A ±J spin glass on the square-octagon lattice, repeating every 24 sites

The infinite square-octagon lattice consists of the integer points (x, y) with exactly one coordinate divisible by 3, with metric R² = x² + y². Spins σ = ±1 have H = −Σ J σσ′, with bonds on the pairs at R² = 1 and those at 2. The couplings have periods (9,0) and (0,6). A cell's sites are a (1,0), b (2,0), c (4,0), d (5,0), e (7,0), f (8,0), g (0,1), h (3,1), i (6,1), j (0,2), k (3,2), l (6,2), m (1,3), n (2,3), o (4,3), p (5,3), q (7,3), r (8,3), s (0,4), t (3,4), u (6,4), v (0,5), w (3,5), x (6,5). Two letters name a bond, which may cross into the next cell. Unless listed, J = 1.

Sample 1: J = −1 on ab, ag, bh, ei, lp, qr, sv.
Sample 2: J = −1 on ag, bw, di, ef, fv, gj, ko, lq, mn, nt, op, pu, rs, ux.
Sample 3: J = −1 on av, di, nt, rs, tw.
Sample 4: J = −1 on ab, av, jm, jr, nt, pu, rs, tw, ux.

Bound each sample's ground-state energy per cell, E₀, over all configurations of the infinite lattice.

Per cell, E = −S + 2W, where S is the sum of the strengths |J|, and W is that sum over the broken (positive) terms. A loop with a negative product of J is frustrated: it must break a bond. If such loops are weighted so that those through each term add to at most its strength, their total weight is at most W. Those tried here repeat no letter, and loops must close in the infinite lattice.

Sample 1 has S = 36. Its shortest candidates have 4 terms (agfv, bhcw, diex, lpuq), and the best weights give W ≥ 4.
The certificate puts weight 1 on agfv, bhcw, diex, lpuq. So E₀ ≥ −36 + 2·4 = −28.
Setting σ = +1 only on a, i, l, q, v breaks bh, di, fv, qu, so W = 4 and E₀ = −28. A ground state can break terms with spare strength only at zero density, and here these are ab, cd, ef, gj, hk, il, jm, jr, kn, ko, mn, ms, nt, op, ot, qr, rs, sv, tw, ux.

Sample 2 has S = 36. Its shortest candidates have 4 terms (bhcw, diex, jmsr), and the best weights give W ≥ 3. Breaking bh, di, jm in every cell would pay for these, but gives abwtnmsv no break. Allowing up to 8 terms (8 candidates) gives 4.
The certificate puts weight 1/2 on bhcw, diex, jmsr, abwtnmsv, abhknmjg, cdxupotw, cdilpokh, efgjrqli. So E₀ ≥ −36 + 2·4 = −28.
Setting σ = −1 only on f, g, o, q, r, t, u, w breaks cw, di, jr, mn, so W = 4 and E₀ = −28. The shortest loops proved 75% of W. Strength is spare on ag, av, ef, ex, fg, fv, kn, ko, lp, lq, nt, ot, pu, qr, qu, rs, sv, ux.

Sample 3 has S = 36. Its shortest candidates have 4 terms (agfv, diex, jmsr, knto), and the best weights give W ≥ 4.
The certificate puts weight 1 on agfv, diex, jmsr, knto. So E₀ ≥ −36 + 2·4 = −28.
Setting σ = +1 only on t breaks av, di, ot, rs, so W = 4 and E₀ = −28. Strength is spare on ab, bh, bw, cd, ch, cw, ef, gj, hk, il, lp, lq, mn, op, pu, qr, qu, sv, tw, ux.

Sample 4 has S = 36. Its shortest candidates have 4 terms (agfv, jmsr, knto, lpuq), and the best weights give W ≥ 4.
The certificate puts weight 1 on agfv, jmsr, knto, lpuq. So E₀ ≥ −36 + 2·4 = −28.
Setting σ = +1 only on a, g, j, t, u breaks fg, ot, qu, rs, so W = 4 and E₀ = −28. Strength is spare on ab, bh, bw, cd, ch, cw, di, dx, ef, ei, ex, gj, hk, il, mn, op, qr, sv, tw, ux.

All this took 0.3 s.